Frustrating spins 1 on a hexagonal bipyramid

All 8 sites have spin s = 1. H = Σ J Sᵢ·Sⱼ over 18 bonds:
J = 2 on 1–7, 1–8, 2–7, 2–8, 3–7, 3–8, 4–7, 4–8, 5–7, 5–8, 6–7, 6–8
J = −1 on 1–2, 1–6, 3–4, 4–5
J = x on 2–3, 5–6
As x rises from 0, bound the first point x* at which the ground state's total spin changes.

Bounds are rounded outwards (lower ones down, upper ones up), and the intercepts and slopes of the states' lines are rounded up. Percentages come from the printed bounds.

Write H = A + xB. For x ≤ 0, Lieb–Mattis applies to the sublattices {1…6} and {7,8}, of spins 6×1 = 6 and 2×1 = 2, so S = 4. Let E be the lowest energy with S = 4, and F that of the other 8 sectors. Certified diagonalization (<0.1 s) gives, at x = 0:
S | multiplets | energy ≥ | slope ⟨B⟩ ≤
0 | 91 | −16.001 | −1.999
1 | 232 | −20.001 | −1.333
2 | 280 | −24.001 | −0.444
3 | 238 | −28.001 | 0.667
4 | 154 | −32.001 | 2.001
5 | 76 | −22.001 | 2.001
6 | 28 | −10.001 | 2.001
7 | 7 | 3.999 | 2.001
The one sector left out has energy ≥ 19.999.

Split B into solvable pieces:
  S₂·S₃ ≥ −1×(1 + 1) = −2; likewise S₅·S₆
So B ≥ −2×2 = −4. By Weyl, F ≥ −28.001 − 4x while E's state at x = 0 gives E ≤ −31.999 + 2.001x, so x* ≥ 3.998/6.001 ≥ 0.666.

E and F are concave, so they lie above their chords and below their states' lines ⟨A⟩ + x⟨B⟩. The spin holds while one of E's lines is under F's chords, and has changed once one of F's lines is under E's chords. A coarse scan first finds the spin changed at x = 3, so start there.
x = 3: E ≥ −26.001 with line −31.999 + 2.001x, and F ≥ −28.324 (S = 2) with line −22.646 − 1.892x.
  −31.999 + 2.001x minus F's chord is −3.998 at 0 and 2.328 at 3, so x* ≥ 3×3.998/6.326 ≥ 1.89.
  −22.646 − 1.892x minus E's chord is 9.355 at 0 and −2.321 at 3, so x* ≤ 3×9.355/11.676 ≤ 2.41.
x = 2: E ≥ −28.001 with line −31.999 + 2.001x, and F ≥ −27.373 (S = 3) with line −27.631 + 0.13x.
  [0, 2] is safe: at worst, at 2, −27.997 < −27.373.
  −31.999 + 2.001x minus F's chord is −0.624 at 2 and 2.328 at 3, so x* ≥ 2 + 1×0.624/2.952 ≥ 2.21.
  −27.631 + 0.13x minus E's chord is 0.63 at 2 and −1.24 at 3, so x* ≤ 2 + 1×0.63/1.87 ≤ 2.34.
x = 2.4: E ≥ −27.201 with line −31.999 + 2.001x, and F ≥ −27.327 (S = 3) with line −27.569 + 0.102x.
  −31.999 + 2.001x minus F's chord is −0.624 at 2 and 0.1304 at 2.4, so x* ≥ 2 + 0.4×0.624/0.7544 ≥ 2.3308.
  −27.569 + 0.102x minus E's chord is 0.636 at 2 and −0.1232 at 2.4, so x* ≤ 2 + 0.4×0.636/0.7592 ≤ 2.3351.

So 2.3308 ≤ x* ≤ 2.3351. The width is 0.18% of the lower end, and Weyl's bound reached 29% of that end. To first order in x, S = 3 would cross at (−28.001 + 32.001)/(2.001 − 0.667) ≈ 3.00. Classical spins start to cant near 2.33. Further diagonalization finds a ground state with S = 3 at x = 2.34; S = 2 at x = 3; S = 0 at x = 5 and 10.